One electron on the bare nuclei of C₅H₈O (SMILES C=CC1COC1)

The 14 nuclei of C₅H₈O are fixed by this idealized Z-matrix, in bohr and degrees:
C1
C2 C1 2.55
C3 C2 2.8 C1 120
C4 C3 2.9 C2 116 C1 −165
O5 C4 2.75 C3 92 C2 −130
C6 O5 2.75 C4 90 C3 10
H7 C1 2.05 C2 122 C3 0
H8 C1 2.05 C2 121 C3 180
H9 C2 2.05 C1 120 H7 180
H10 C3 2.05 C2 113 C1 −35
H11 C4 2.05 C3 117 C2 −15
H12 C4 2.05 C3 115 C2 115
H13 C6 2.05 C3 117 C2 15
H14 C6 2.05 C3 115 C2 −115
One nonrelativistic electron in ℝ³ has H = −½Δ − Σ Zᵢ/rᵢ in atomic units. We enclose the deepest levels of this ion, C₅H₈O⁴⁵⁺.

Bounds are rounded outwards (lower ones down, upper ones up). Percentages come from the printed numbers.

Near a nucleus Z, the other 13 attract by Φ + U₁ + U₂ + …, where the multipole Uₗ has the angular mean square (Mₗrˡ)²/(2l+1), so M₁ is the field. Its 1s level should be near e = −Z²/2 − Φ. Distances are shown rounded, but all sums use them unrounded.
C1: Φ = 6/2.55 + 6/4.63 + 6/7.17 + 8/8.50 + 6/6.54 + 2×1/2.05 + 1/3.99 + 1/5.04 + 1/7.67 + 1/8.33 + 1/6.83 + 1/7.34 ≈ 8.300, so e ≈ −26.300. The fields, 0.92 from C2, 0.28 from C3, 0.24 from H7, 0.24 from H8 and 9 more, combine to M₁ = 1.40; M₂ = 0.462 and M₃ = 0.211.
C2: Φ = 6/2.55 + 6/2.8 + 6/4.83 + 8/6.37 + 6/4.93 + 1/4.03 + 1/4.01 + 1/2.05 + 1/4.07 + 1/5.14 + 1/6.22 + 1/5.28 + 1/6.30 ≈ 10.144, so e ≈ −28.144. The fields, 0.92 from C1, 0.77 from C3, 0.26 from C4, 0.25 from C6 and 9 more, combine to M₁ = 0.992; M₂ = 0.526 and M₃ = 0.246.
C3: Φ = 6/4.63 + 6/2.8 + 6/2.9 + 8/4.07 + 6/2.90 + 1/5.08 + 1/6.52 + 1/4.22 + 1/2.05 + 2×1/4.24 + 2×1/4.20 ≈ 11.568, so e ≈ −29.568. The fields, 0.77 from C2, 0.71 from C6, 0.71 from C4, 0.48 from O5 and 9 more, combine to M₁ = 0.922; M₂ = 0.389 and M₃ = 0.242.
C4: Φ = 6/7.17 + 6/4.83 + 6/2.9 + 8/2.75 + 6/3.89 + 1/7.90 + 1/8.82 + 1/5.19 + 1/4.11 + 2×1/2.05 + 1/5.13 + 1/5.52 ≈ 10.626, so e ≈ −28.626. The fields, 1.1 from O5, 0.71 from C3, 0.40 from C6, 0.26 from C2 and 9 more, combine to M₁ = 1.62; M₂ = 0.305 and M₃ = 0.250.
O5: Φ = 6/8.50 + 6/6.37 + 6/4.07 + 2×6/2.75 + 1/8.93 + 1/10.3 + 1/6.93 + 1/5.18 + 1/3.98 + 1/3.99 + 1/3.90 + 1/4.06 ≈ 9.038, so e ≈ −41.038. The fields, 0.79 from C4, 0.79 from C6, 0.36 from C3, 0.15 from C2 and 9 more, combine to M₁ = 1.90; M₂ = 0.375 and M₃ = 0.149.
C6: Φ = 6/6.54 + 6/4.93 + 6/2.90 + 6/3.89 + 8/2.75 + 1/6.74 + 1/8.36 + 1/6.02 + 1/4.07 + 1/5.20 + 1/5.47 + 2×1/2.05 ≈ 10.688, so e ≈ −28.688. The fields, 1.1 from O5, 0.71 from C3, 0.40 from C4, 0.25 from C2 and 9 more, combine to M₁ = 1.60; M₂ = 0.308 and M₃ = 0.248.

Cutting space into disjoint balls and their exterior, with Neumann conditions, lowers every level. For a nucleus alone in a ball of radius d, the slopes of hydrogen's regular s and p solutions at Zd give floors, in units of Z²: O (d = 0.7) has its first two levels above −0.503×64 and −0.181×64; C (d = 0.9) has its first two levels above −0.504×36 and −0.183×36; H (d = 0.6) has no level under −2.557. In O5's ball the others attract by at most Σ Z/(distance − 0.7) ≈ 6/7.80 + 6/5.67 + 6/3.37 + 2×6/2.05 + 1/8.23 + 1/9.57 + 1/6.23 + 1/4.48 + 1/3.28 + 1/3.29 + 1/3.20 + 1/3.36, which rounds up to 11.3. The exterior's potential is harmonic, so it is lowest on some ball's surface. For each ball, here are that attraction, the floors under its first two levels, and the floor under the potential on its surface.
ball | others | first | second | surface
C1 | 11.3 | −29.5 | −17.9 | −18.0
C2 | 14.0 | −32.2 | −20.6 | −20.7
C3 | 16.1 | −34.3 | −22.7 | −22.8
C4, C6 | 14.9 | −33.1 | −21.5 | −21.6
O5 | 11.3 | −43.5 | −22.9 | −22.8
H10 (the worst H) | 13.9 | −16.5 | – | −15.6
So at most 6 levels lie under ρ = −22.9, set by O5's second level, and the ground energy is at least −43.5, against −1058 for the united atom.

With that count, Temple's lower bound lies about σ²/(−22.9 − e) under the energy of a trial function with variance σ². A plain 1s has σ² ≈ M₁²/Z² + 9M₂²/2Z⁴ + 45M₃²/Z⁶. The factor 1 + Σ Uₗ(1/(lZ²) + r/((l+1)Z)), over l ≤ L, cancels those multipoles and gains about 9M₁²/4Z⁴ + 15M₂²/2Z⁶ + 525M₃²/8Z⁸.
C1: σ² ≈ 1.40²/36 + 0.462²/288 + 0.211²/1037 ≈ 0.055, and with every remainder bounded it is at most 0.056, costing 0.056/3.40 = 0.016. Polarizing gains 0.0034 + 3.4×10⁻⁵ + 1.7×10⁻⁶, and leaves σ² ≤ 0.0013, 0.00019, 0.00013 for L = 1, 2, 3.
C2: σ² ≈ 0.992²/36 + 0.526²/288 + 0.246²/1037 ≈ 0.028, and with every remainder bounded it is at most 0.029, costing 0.029/5.24 = 0.0055. Polarizing gains 0.0017 + 4.4×10⁻⁵ + 2.4×10⁻⁶, and leaves σ² ≤ 0.0012, 0.00012, 3.8×10⁻⁵ for L = 1, 2, 3.
C3: σ² ≈ 0.922²/36 + 0.389²/288 + 0.242²/1037 ≈ 0.024, and with every remainder bounded it is at most 0.025, costing 0.025/6.67 = 0.0037. Polarizing gains 0.0015 + 2.4×10⁻⁵ + 2.3×10⁻⁶, and leaves σ² ≤ 0.00064, 9.6×10⁻⁵, 2.7×10⁻⁵ for L = 1, 2, 3.
C4: σ² ≈ 1.62²/36 + 0.305²/288 + 0.250²/1037 ≈ 0.073, and with every remainder bounded it is at most 0.074, costing 0.074/5.73 = 0.013. Polarizing gains 0.0046 + 1.5×10⁻⁵ + 2.4×10⁻⁶, and leaves σ² ≤ 0.00082, 0.00027, 0.00019 for L = 1, 2, 3.
O5: σ² ≈ 1.90²/64 + 0.375²/910 + 0.149²/5825 ≈ 0.057, and with every remainder bounded it is at most 0.057, costing 0.057/18.1 = 0.0031. Polarizing gains 0.0020 + 4.0×10⁻⁶ + 8.7×10⁻⁸, and leaves σ² ≤ 0.00025, 3.4×10⁻⁵, 2.9×10⁻⁵ for L = 1, 2, 3.
C6: σ² ≈ 1.60²/36 + 0.308²/288 + 0.248²/1037 ≈ 0.071, and with every remainder bounded it is at most 0.072, costing 0.072/5.79 = 0.012. Polarizing gains 0.0044 + 1.5×10⁻⁵ + 2.4×10⁻⁶, and leaves σ² ≤ 0.00080, 0.00026, 0.00018 for L = 1, 2, 3.

Lehmann's method treats the 6 functions together: if (H−λ)(H−ρ) is negative on the span of m of them, m levels lie between λ and ρ. Terms between sites are bounded by Cauchy–Schwarz. This and Ritz's upper bounds take 1.0 s of interval arithmetic. The table has each level's enclosure without polarization, its widths before rounding as L grows, and the best enclosure.
level | near | L=0 | widths at L=1, 2, 3 | best | width/Φ
1 | O5 | [−41.0413, −41.0381] | 1×10⁻⁵, 2×10⁻⁶, 1×10⁻⁶ | [−41.040120, −41.040117] | 3×10⁻⁵%
2 | C3 | [−29.5716, −29.5678] | 0.0001, 1×10⁻⁵, 4×10⁻⁶ | [−29.569341, −29.569336] | 4×10⁻⁵%
3 | C6 | [−28.701, −28.687] | 0.0001, 4×10⁻⁵, 3×10⁻⁵ | [−28.69223, −28.69219] | 0.0004%
4 | C4 | [−28.640, −28.626] | 0.0001, 4×10⁻⁵, 3×10⁻⁵ | [−28.63109, −28.63105] | 0.0004%
5 | C2 | [−28.1495, −28.1439] | 0.0002, 2×10⁻⁵, 7×10⁻⁶ | [−28.145762, −28.145753] | 9×10⁻⁵%
6 | C1 | [−26.317, −26.300] | 0.0004, 5×10⁻⁵, 4×10⁻⁵ | [−26.30384, −26.30379] | 0.0006%

The C levels spread over at least 3.26, from C3 up to C1. To more digits C4's e is in [−28.6264665, −28.6264664], so level 4 lies between 0.00458 and 0.00463 below it. The balls' −43.5 was 6.0% too low.